Energy bounds for the spin-½ Ising–XX chain with Thue–Morse bonds

An infinite chain has spins Sₙ of length ½ (ħ = 1). A bond of type A adds SᶻₙSᶻₙ₊₁ to H, and one of type B adds 0.5 (SˣₙSˣₙ₊₁ + SʸₙSʸₙ₊₁). The letters are those of the infinite word that A → AB, B → BA generates. Bound the ground-state energy per site, e.

Bounds are rounded outwards (lower ones down, upper ones up). Gaps come from the printed bounds.

The word begins ABBABAABBAABABBABAABABBA. The letter counts transform by [[1, 1], [1, 1]], with leading eigenvalue 2, so A and B have frequencies 1/2 and 1/2. Counting longer words in the substituted ones gives theirs likewise. Share each term equally among the windows of three spins that hold it. H is the sum of the windows' operators, so e is at least the mean of their lowest levels.

bonds | frequency | operator | lowest level
AA | 1/6 | 0.5 Sᶻ₁Sᶻ₂ + 0.5 Sᶻ₂Sᶻ₃ | −0.25
AB | 1/3 | 0.5 Sᶻ₁Sᶻ₂ + 0.25 (Sˣ₂Sˣ₃ + Sʸ₂Sʸ₃) | −√2/8 ≈ −0.1768
BA | 1/3 | 0.25 (Sˣ₁Sˣ₂ + Sʸ₁Sʸ₂) + 0.5 Sᶻ₂Sᶻ₃ | −√2/8 ≈ −0.1768
BB | 1/6 | 0.25 (Sˣ₁Sˣ₂ + Sʸ₁Sʸ₂) + 0.25 (Sˣ₂Sˣ₃ + Sʸ₂Sʸ₃) | −√2/8 ≈ −0.1768

So e ≥ −0.1890.

On four spins equal shares give −0.1895. Shares may depend on the word, if they still add up along the chain. These optimized and rounded ones do better:

bonds | frequency | operator | lowest level
AAB | 1/6 | 0.7 Sᶻ₂Sᶻ₃ + 0.15 (Sˣ₃Sˣ₄ + Sʸ₃Sʸ₄) | −√58/40 ≈ −0.1904
ABA | 1/6 | 0.3 Sᶻ₁Sᶻ₂ + 0.2 (Sˣ₂Sˣ₃ + Sʸ₂Sʸ₃) + 0.3 Sᶻ₃Sᶻ₄ | −√13/20 ≈ −0.1803
ABB | 1/6 | 0.3 Sᶻ₁Sᶻ₂ + 0.25 (Sˣ₂Sˣ₃ + Sʸ₂Sʸ₃) + 0.1 (Sˣ₃Sˣ₄ + Sʸ₃Sʸ₄) | −0.1668
BAA | 1/6 | 0.15 (Sˣ₁Sˣ₂ + Sʸ₁Sʸ₂) + 0.7 Sᶻ₂Sᶻ₃ | −√58/40 ≈ −0.1904
BAB | 1/6 | 0.15 (Sˣ₁Sˣ₂ + Sʸ₁Sʸ₂) + 0.4 Sᶻ₂Sᶻ₃ + 0.15 (Sˣ₃Sˣ₄ + Sʸ₃Sʸ₄) | −√13/20 ≈ −0.1803
BBA | 1/6 | 0.1 (Sˣ₁Sˣ₂ + Sʸ₁Sʸ₂) + 0.25 (Sˣ₂Sˣ₃ + Sʸ₂Sʸ₃) + 0.3 Sᶻ₃Sᶻ₄ | −0.1668

So e ≥ −0.1792.

On five spins equal shares give −0.1814. These optimized and rounded ones do better:

bonds | frequency | operator | lowest level
AABA | 1/12 | 0.8 Sᶻ₂Sᶻ₃ + 0.3 (Sˣ₃Sˣ₄ + Sʸ₃Sʸ₄) + 0.2 Sᶻ₄Sᶻ₅ | −√34/20 ≈ −0.2915
AABB | 1/12 | Sᶻ₂Sᶻ₃ + 0.4 (Sˣ₃Sˣ₄ + Sʸ₃Sʸ₄) + 0.1 (Sˣ₄Sˣ₅ + Sʸ₄Sʸ₅) | −0.3440
ABAA | 1/12 | 0.2 Sᶻ₁Sᶻ₂ + 0.2 (Sˣ₂Sˣ₃ + Sʸ₂Sʸ₃) + 0.8 Sᶻ₃Sᶻ₄ | −√29/20 ≈ −0.2693
ABAB | 1/12 | 0.2 Sᶻ₁Sᶻ₂ + 0.1 (Sˣ₂Sˣ₃ + Sʸ₂Sʸ₃) + 0.3 Sᶻ₃Sᶻ₄ + 0.1 (Sˣ₄Sˣ₅ + Sʸ₄Sʸ₅) | −(2 + √17)/40 ≈ −0.1531
ABBA | 1/6 | 0 | 0
BAAB | 1/6 | 0 | 0
BABA | 1/12 | 0.1 (Sˣ₁Sˣ₂ + Sʸ₁Sʸ₂) + 0.3 Sᶻ₂Sᶻ₃ + 0.2 (Sˣ₃Sˣ₄ + Sʸ₃Sʸ₄) + 0.2 Sᶻ₄Sᶻ₅ | −(2 + √29)/40 ≈ −0.1846
BABB | 1/12 | 0.1 (Sˣ₁Sˣ₂ + Sʸ₁Sʸ₂) + 0.5 Sᶻ₂Sᶻ₃ + 0.3 (Sˣ₃Sˣ₄ + Sʸ₃Sʸ₄) + 0.1 (Sˣ₄Sˣ₅ + Sʸ₄Sʸ₅) | −0.2473
BBAA | 1/12 | 0.1 (Sˣ₁Sˣ₂ + Sʸ₁Sʸ₂) + 0.4 (Sˣ₂Sˣ₃ + Sʸ₂Sʸ₃) + Sᶻ₃Sᶻ₄ | −0.3440
BBAB | 1/12 | 0.1 (Sˣ₁Sˣ₂ + Sʸ₁Sʸ₂) + 0.3 (Sˣ₂Sˣ₃ + Sʸ₂Sʸ₃) + 0.5 Sᶻ₃Sᶻ₄ + 0.1 (Sˣ₄Sˣ₅ + Sʸ₄Sʸ₅) | −0.2473

So e ≥ −0.1735.

From above, cut the chain into blocks in symmetrized ground states, so that cut bonds average to zero. For example, open blocks have ground energies −0.250 for A, −0.250 for B, −0.604 for AAB, −0.559 for ABA, −0.543 for ABB and −0.559 for BAB. Optimized cuts give e ≤ −0.12499 for blocks of up to 2 spins, −0.144 for 4, −0.153 for 6, −0.156 for 8, −0.1593 for 10, −0.1610 for 12 and −0.1618 for 14. With up to six, the main blocks are AABAB (19% of the spins), BABAA (18%) and ABBAA (15%). After 10 substitutions A and B become blocks of 1024 and 1024 spins that tile the chain with the frequencies of A and B. On them, matrix-product states of bond dimension 16 have energies of at most −171.486 and −171.554, so the mean energy over the mean length gives e ≤ −0.16750.

In the optimized lower bounds below, each window may pass to the next any operator on their common spins, which can beat the shares printed above. A gap is the distance to −0.16750, as a fraction of |e| ≈ 0.16750.

spins | words | equal shares | gap | optimized | gap | time
3 | 4 | −0.1890 | 13% | −0.189 | 13% | 0.1 s
4 | 6 | −0.1895 | 13% | −0.179 | 6.9% | 0.3 s
5 | 10 | −0.1814 | 8.3% | −0.1716 | 2.4% | 0.8 s
6 | 12 | −0.180 | 7.5% | −0.16765 | 0.090% | 2 s

Hence −0.16765 ≤ e ≤ −0.16750. The lower bound comes from the optimized windows of six spins in this table, by a separate certificate that is not printed.